Ising model on the double hcp lattice, with J₁, J₁′, J₁″ and h

The infinite double hcp lattice has sites (0,0,0), (0,0,2) of type A and (0,1,−1), (1,0,1) of type B, repeated with periods (1,1,0), (−1,2,0) and (0,0,4), with metric R² = x² + xy + y² + 2z². Each site has a spin σ = ±1, and H = Σ J σᵢσⱼ − Σ h σᵢ, counting each pair once, with couplings labelled by symmetry class.

class | R² | example | pairs per site
1 | 3 | (0,0,0) to (1,0,1), A–B | 3
1′ | 3 | (0,0,0) to (1,1,0), A–A | 3/2
1″ | 3 | (1,0,1) to (0,2,1), B–B | 3/2

Bound the ground-state energy per site, E₀, for (J₁, J₁′, J₁″, h) = (3, 1, 1, 17), (6, 1, 6, 13), (5, −5, 5, 1) and (10, 7, 3, 26).

With spatial averages M = ⟨σ⟩ and C = ⟨σᵢσⱼ⟩, the energy per site is E = 3J₁C₁ + (3/2)J₁′C₁′ + (3/2)J₁″C₁″ − (1/2)hM_A − (1/2)hM_B. An inequality that holds in every state of a small cluster can be averaged over all the cluster's symmetry images. That makes it a linear constraint on these moments in any configuration, periodic or not. Below, a, b, c, … are the values on a cluster's sites, in order, and brackets give the classes of their pairs. Each step adds a constraint that the last optimum violates, and minimizes E again. The steps were picked from a wider search, with the final certificate known.

For (3, 1, 1, 17), E = −(17/2)M_A − (17/2)M_B + 9C₁ + (3/2)C₁′ + (3/2)C₁″. Term by term, E ≥ −29 at the moments (M_A, M_B, C₁, C₁′, C₁″) = (1, 1, −1, −1, −1).
On the pair a (0,0,0), b (1,0,1) [types AB; in class 1], L₁ = ⟨(1−a)(1−b)⟩ = 1 − M_A − M_B + C₁ ≥ 0. It was −2 at the last optimum; now linear programming gives E ≥ −12 at (1, −1, −1, −1, −1).
On (0,0,0), (1,1,0) [types AA; in class 1′], L₂ = ⟨(1−a)(1−b)⟩ = 1 − 2M_A + C₁′ ≥ 0. It was −2, but (0, 0, −1, −1, −1) still reaches −12.
On the equilateral triangle a (1,0,1), b (2,1,1), c (0,2,1) [types BBB; all pairs in class 1″], ⟨(a+b+c)²⟩ = 3 + 6C₁″ ≥ 1, as the sum is odd, so L₃ = 1 + 3C₁″ ≥ 0. It was −2; now E ≥ −11 at (0, 0, −1, −1, −1/3).
On (2,−1,0), (0,0,0), (1,1,0) [types AAA; all pairs in class 1′], (a+b+c)² ≥ 1 gives L₄ = 1 + 3C₁′ ≥ 0. It was −2; now E ≥ −10 at (1/3, −1/3, −1, −1/3, −1/3).
On (0,0,0), (0,−1,1), (1,0,1) [types ABB; ab, ac in class 1; bc in 1″], (a+b+c)² ≥ 1 gives L₅ = 1 + 2C₁ + C₁″ ≥ 0. It was −4/3; now E ≥ −29/3 at (1/3, 1/3, −1/3, −1/3, −1/3).
On the regular tetrahedron a (0,0,0), b (0,−1,1), c (1,0,1), d (−1,1,1) [types ABBB; ab, ac, ad in 1; bc, bd, cd in 1″], ⟨(a+b+c+d−1)²⟩ = 5 − 2M_A − 6M_B + 6C₁ + 6C₁″ ≥ 1, so L₆ = 2 − M_A − 3M_B + 3C₁ + 3C₁″ ≥ 0. It was −4/3; now E ≥ −82/9 at (1/3, 1/9, −5/9, −1/3, 1/9).
On the regular tetrahedron a (2,−1,0), b (0,0,0), c (1,1,0), d (1,0,1) [types AAAB; ad, bd, cd in 1; ab, ac, bc in 1′], ⟨(a+b+c+d−1)²⟩ = 5 − 6M_A − 2M_B + 6C₁ + 6C₁′ ≥ 1, so L₇ = 2 − 3M_A − M_B + 3C₁ + 3C₁′ ≥ 0. It was −16/9; now E ≥ −26/3 at (1/3, 1, 1/3, −1/3, 1/9).
On (1,0,1), (0,2,1) [types BB; in class 1″], L₈ = ⟨(1−a)(1−b)⟩ = 1 − 2M_B + C₁″ ≥ 0. It was −8/9; now E ≥ −17/2 at (1/2, 1/2, 0, 0, 0).
The certificate is E + 17/2 = (51/8)L₁ + (3/16)L₂ + (7/16)L₆ + (7/16)L₇ + (3/16)L₈, in which no term is negative. From above, a search of periodic cells suggests σ = −1 only at (0,0,0), (0,2,1), (0,0,2), (2,0,3), with periods (2,2,0), (−2,4,0), (0,0,4) (16-site cell). Per cell 24 of 48, 12 of 24 and 12 of 24 pairs are antiparallel, which matches the optimum, so E₀ = −17/2.
Relative to the ordering energy (a uniformly random configuration’s energy minus this one’s), 17/2, the gap went 241%, 41%, 41%, 29%, 18%, 14%, 7.2%, 2.0%, 0, and dropping one constraint reopens it to 100% (L₁), 2.0% (L₂), 5.9% (L₆), 7.2% (L₇) or 2.0% (L₈). For general couplings the multipliers are (6J₁ − 9J₁′ − 9J₁″ + 3h)/8 on L₁, (9J₁″ + 3h − 18J₁ − 3J₁′)/16 on L₂, (6J₁ − 3J₁′ + 9J₁″ − h)/16 on L₆, (6J₁ + 9J₁′ − 3J₁″ − h)/16 on L₇ and (9J₁′ + 3h − 18J₁ − 3J₁″)/16 on L₈. Varying h alone, the proof holds for 16 ≤ h ≤ 24. Above 24 the structure is beaten by σ = +1 everywhere, with moments (1, 1, 1, 1, 1).

For (6, 1, 6, 13), E = −(13/2)M_A − (13/2)M_B + 18C₁ + (3/2)C₁′ + 9C₁″. With L₁ to L₈, E ≥ −169/14 at (5/7, −1/7, −3/7, 3/7, −1/7).
The certificate is E + 169/14 = (81/28)L₁ + (27/28)L₂ + (39/7)L₅ + (8/7)L₆ + (5/28)L₇. Take σ = −1 only where 4x − y ≡ 0, 2, 7, 8, 10, 11, 13, 14, 19 mod 21 (28-site cell). Per cell 60 of 84, 12 of 42 and 24 of 42 pairs are antiparallel, which matches the optimum, so E₀ = −169/14.
Relative to the ordering energy, 169/14, dropping one constraint reopens the gap to 16% (L₁), 3.6% (L₂), 62% (L₅), 9.1% (L₆) or 2.6% (L₇). The simpler choice of σ = −1 only where 2y + 3z ≡ 1, 3 mod 6 (12-site cell) has moments (1, −1/3, −1/3, 1, −1/3), so the certificate's nonzero term is L₇ = 4/3, and it lies (5/28)·(4/3) = 5/21 above the lower bound.

For (5, −5, 5, 1), E = −(1/2)M_A − (1/2)M_B + 15C₁ − (15/2)C₁′ + (15/2)C₁″. With L₁ to L₈, E ≥ −46/3 at (1, −1/3, −1/3, 1, −1/3).
The certificate is E + 46/3 = (1/4)L₁ + (29/4)L₅ + (1/12)L₆ + (1/6)(1 − M_A) + (15/2)(1 − C₁′). Take σ = −1 only where 2y + 3z ≡ 1, 3 mod 6 (12-site cell). Per cell 24 of 36, 0 of 18 and 12 of 18 pairs are antiparallel, which matches the optimum, so E₀ = −46/3.
Relative to the ordering energy, 46/3, dropping one constraint reopens the gap to 1.1% (L₁) or 63% (L₅). Dropping just L₆ costs nothing. As M_B = −1/3 − (1/2)L₁ + (1/2)L₅ − (1/6)L₆ + (2/3)(1 − M_A), any configuration within ε of E₀ has −1/3 − 2ε ≤ M_B ≤ −1/3 + 4ε.

For (10, 7, 3, 26), E = −13M_A − 13M_B + 30C₁ + (21/2)C₁′ + (9/2)C₁″. With L₁ to L₈, E ≥ −29 at (−1, 1, −1, −1/3, 1).
On (0,0,0), (1,1,0), (1,0,1) [types AAB; ac, bc in 1; ab in 1′], (a+b+c)² ≥ 1 gives L₉ = 1 + 2C₁ + C₁′ ≥ 0. It was −4/3; now E ≥ −101/5 at (1/5, 1/5, −3/5, 1/5, 1/5).
On a (0,1,−1), b (0,0,0), c (1,1,0), d (−1,2,0), e (1,0,1), f (0,2,1) [types BAAABB], add these lines, whose means follow the arrows:
  −(b + c + d) → −3M_A
  −(a + e + f) → −3M_B
  ab + ac + ad + be + ce + cf + df → 7C₁
  bc + cd → 2C₁′
  ef → C₁″
Over 2⁶ states the least sum is −4, so L₁₀ = 4 − 3M_A − 3M_B + 7C₁ + 2C₁′ + C₁″ ≥ 0. It was −4/5; now E ≥ −89/5 at (−1/5, 3/5, −1/3, −1/3, 1/5).
The certificate is E + 89/5 = (3/5)L₄ + (1/10)L₆ + (1/10)L₇ + (21/5)L₁₀. Take σ = −1 only where 2x + 2y + 5z ≡ 0, 1, 2, 6 mod 10 (20-site cell). Per cell 40 of 60, 20 of 30 and 12 of 30 pairs are antiparallel, which matches the optimum, so E₀ = −89/5.
Relative to the ordering energy, 89/5, the gap went 63%, 13%, 0, and dropping one constraint reopens it to 0.50% (L₆), 0.50% (L₇) or 13% (L₁₀). Dropping just L₄ costs nothing. For general couplings the multipliers are (10J₁ + 20J₁′ + 6J₁″ − 9h)/40 on L₄, (9J₁″ − h)/10 on L₆, (6J₁″ + 11h − 30J₁)/40 on L₇, (3h − 6J₁ − 6J₁″)/8 on L₈ and (30J₁ − 18J₁″ − 3h)/40 on L₁₀. Varying h alone, the proof holds for 26 ≤ h ≤ 27. Above 27 the structure is beaten by σ = −1 only where 2x + 3z ≡ 0, 2 mod 6 (12-site cell), with moments (−1/3, 1, −1/3, −1/3, 1).

The searches whose results were kept took 1 s.